Two spinless fermions in a double well, in one dimension

Two spinless fermions (ħ = m = 1) move in the continuum on the whole line, in the potential v(x) = −4/cosh²((x + 1.25)/0.75) − 5/cosh²((x − 1.25)/0.75). They have the Rydberg-dressed repulsion w(r) = 0.5/[1 + r⁶]. E is the lowest level, and E′ the second level.

Bounds, including those on v and orbital energies, are rounded outwards (lower ones down, upper ones up). Gaps come from the printed numbers.

Cutting the line at ±13 with Neumann conditions can only lower E, and v ≥ −0.001 outside. With one or two particles out there, their repulsion dropped and the rest bounded as below, the energy is at least −3.336 − 0.001 = −3.337 or −2 × 0.001 = −0.002. So a lower bound for |x| < 13 holds on the whole line, up to −3.337.

Inside the cuts, orbitals 1 to 4 have energies of at least −3.33572, −2.56152, −0.93404, −0.26779. Dropping w gives E ≥ −3.33572 − 2.56152 = −5.89724.

A preliminary trial state gives E ≤ −5.88. Bazley's inequality w ≥ P[P(w + c)⁻¹P]⁻¹P − c holds for any projection P and shift c > 0. If P keeps the orbital products with energy under the cutoff −5.88 + c, all others stay at or above −5.88, and a finite matrix gives the bound. For the orbitals (1,2) alone, ⟨w⟩ ≈ 0.024 − 0.008 ≈ 0.016 would become 1/0.4962 − 2 ≈ 0.015 at c = 2. The cutoff −3.88 keeps (1,2) and (1,3), where 1/(w + 2) ≈ [[0.496, −0.006], [−0.006, 0.461]]. From unrounded entries and orbital energies, H becomes [[−5.882, 0.025], [0.025, −4.100]], which gives −5.883. The best trial state's main configurations in the first eight orbitals have these uncertified weights.
orbitals | energy | in that matrix's lowest state | in the best trial state
(1,2) | −3.33572 − 2.56152 = −5.89724 | 0.9998 | 0.9997
(1,3) | −3.33572 − 0.93404 = −4.26976 | 0.0002 | 0.0002
all others | – | under 0.0005 | 0.0001

Rayleigh–Ritz with walls at ±13 gives upper bounds, and gaps are relative to w's effect, 0.0158.
c | cutoff | Neumann states | lower | upper | gap | time
2 | −3.88 | 2 | −5.8821 | −5.8809 | 7.6% | 30 ms
3 | −2.88 | 11 | −5.88174 | −5.88123 | 3.2% | 40 ms
5 | −0.88 | 37 | −5.88157 | −5.88137 | 1.3% | 50 ms
7 | 1.12 | 116 | −5.881524 | −5.881449 | 0.47% | 60 ms
10 | 4.12 | 280 | −5.881510 | −5.881490 | 0.13% | 0.13 s
At the fixed cutoff 1.12, c = 0.35 gives −5.882518, c = 3.5 gives −5.881597, c = 7 gives −5.881524 and c = 7.7 gives only the omitted states' 1.12 − 7.7 = −6.58. Altogether −5.881510 ≤ E ≤ −5.881490.

The same method encloses the other states.
state | bound without w (inside the cuts) | main orbitals and weight | lower | upper | minus E
second level | −4.26976 | (1,3), 98% | −4.102511 | −4.102484 | [1.778979, 1.779026]
third level | −3.60351 | (1,4), 98% | −3.528595 | −3.528578 | [2.352895, 2.352932]

Other repulsions give:
w | E | E′ − E
0.05/[1 + r⁶] | [−5.89558, −5.89557] | [1.64405, 1.64407]
0.125/[1 + r⁶] | [−5.89314, −5.89313] | [1.66835, 1.66837]
0.25/[1 + r⁶] | [−5.88916, −5.88915] | [1.70727, 1.70730]
0.75/[1 + r⁶] | [−5.87424, −5.87422] | [1.84218, 1.84228]